Jaynes–Cummings–Hubbard model on the simple cubic lattice at filling 1/2

Each site of the infinite simple cubic lattice holds any number of photons a, and one two-level atom with lowering operator σ, so that n = a†a + σ†σ counts excitations. A site has 6 neighbours.
H = −Σ_⟨ij⟩ K_ij + Σ u_i, with K_ij = a_i†a_j + h.c. and u = −60(a†σ + σ†a).
Bound e, the lowest energy per site at mean density ⟨n⟩ = 1/2.

Bounds and percentage ranges are rounded outwards (lower ends down, upper ends up), and the tail's coefficients down. Gaps and other percentages come from the printed numbers.

Anderson's bound writes H as a sum of overlapping cluster Hamiltonians h, each at least its lowest level. A chemical potential handles the density: replacing u by v = u + 60n shifts e by 30. Each h conserves N = Σ n, so small N can be diagonalized (levels at or near the minimum are rounded down, to certified floors). For the tail of large N, h is bounded by a sum of one-site floors, since ±K_ij ≤ n_i + n_j, and a tangent to the lower polariton, −60√n, gives u ≥ −67/2 − (1800/67)n.
A bond has h = −K₁₂ + (1/6)(v₁ + v₂). On |σ, σ⟩, |a, σ⟩, |a, a⟩, |aσ, 0⟩, |a², 0⟩ (symmetrized) it is [20, −10√2, 0, 0, 0; −10√2, 20, −10√2, −1, 0; 0, −10√2, 20, 0, −2; 0, −1, 0, 20, −10√2; 0, 0, −2, −10√2, 20]. For N = 0…2 the lowest levels are 0, −0.5125, −0.242. For whole n the floor is (303/67)n − 67/12 ≥ 4.4n − 67/12 on each end, so h ≥ 4.4N − 67/6, which is at least 2.0333 from N = 3 on. So e ≥ −30 + 3 × (−0.5125) ≥ −31.538.

For the star of bonds around a site, let h be 0.49u + 29.8n at the centre, plus the mean of 0.51u + 30.7n − 3K over its 6 neighbours. For N = 0…7 the lowest levels are 0, −0.45, −0.651, −0.749, −0.7649, −0.698, −0.52, 0.046, and none is below 2.602 from there to N = 14. For whole n the floor is 13.635n − 16.415 ≥ 2.3n − 16.415 on the centre and 2.333n − 2.8475 ≥ 2.3n − 2.8475 on each of 6 tips, so h ≥ 2.3N − 33.5, which is at least 1 from N = 15 on. The stars add up to H with u replaced by u + 60.5n, so e ≥ −30.25 − 0.7649 ≥ −31.015.

Trial states bound e from above. The best Gutzwiller product of one-site states that was found has probabilities P(0), P(1), … ≈ 0.503, 0.494, 0.003, <0.001, … with |⟨a⟩| = 0.41 and |⟨σ⟩| = 0.37. From its unrounded amplitudes, on-site energy −29.877 and hopping −0.986 give e ≤ −30.863. Products of clusters of 2 sites, holding 1/6 of the bonds, give −30.870. Those of 4 sites, holding 1/3 of the bonds, give −30.877.

In the table, a cluster's bonds first have equal weights within a class, each with its share of its ends. Then each u, n and bond gets its own weight. The chemical potential is optimized for every entry. Sectors up to the listed N are certified one by one, on symmetric states, which hold the lowest level by Perron–Frobenius. Gaps from the reweighted bounds to −30.877 are relative to T = 0.999, the size of the hopping energy in the cluster product.
clusters | sites | N ≤ | states in the largest sector | e ≥ (equal) | e ≥ (reweighted) | gap | seconds
bonds | 2 | 18 | 37 | −31.538 | −31.538 | 66% | 0.07
pairs of adjacent bonds | 3 | 5 | 56 | −31.174 | −31.174 | 30% | 0.2
4-rings | 4 | 6 | 99 | −31.170 | −31.170 | 29% | 0.09
two 4-rings on one bond | 6, 6 | 11 | 23496 | −31.085 | −31.065 | 19% | 10
stars | 7 | 15 | 10598 | −31.005 | −31.004 | 13% | 3

For the stars, leaving the weights of n or of u unoptimized gives −31.004 or −31.004. With all weights free, also making equivalent sites agree on every P(n) up to n = 4 adds nothing visible. At the reweighted optimum (−31.004) the 7-site cluster has N = 3 and 4 with weights 0.50 and 0.50, and P(n) ≈ 0.503, 0.494, 0.003, <0.001, … on a site of degree 6, against 0.503, 0.494, 0.003, <0.001, … in the cluster product. Thus −31.004 ≤ e ≤ −30.877, and the Gutzwiller bound is too high by 1.4% to 15% of T.

With the hopping scaled by s, using reweighted 4-rings:
s | e ≥ | Gutzwiller e ≤
1/4 | −30.273 | −30.194
1/2 | −30.559 | −30.402
3/4 | −30.858 | −30.624
5/4 | −31.494 | −31.118
3/2 | −31.831 | −31.389
2 | −32.537 | −31.984
As e is concave in s, the true hopping energy at s = 1 is at least (−32.537 + 30.877)/1 = −1.66 and at most (−30.877 + 30.273)/0.75 < −0.805.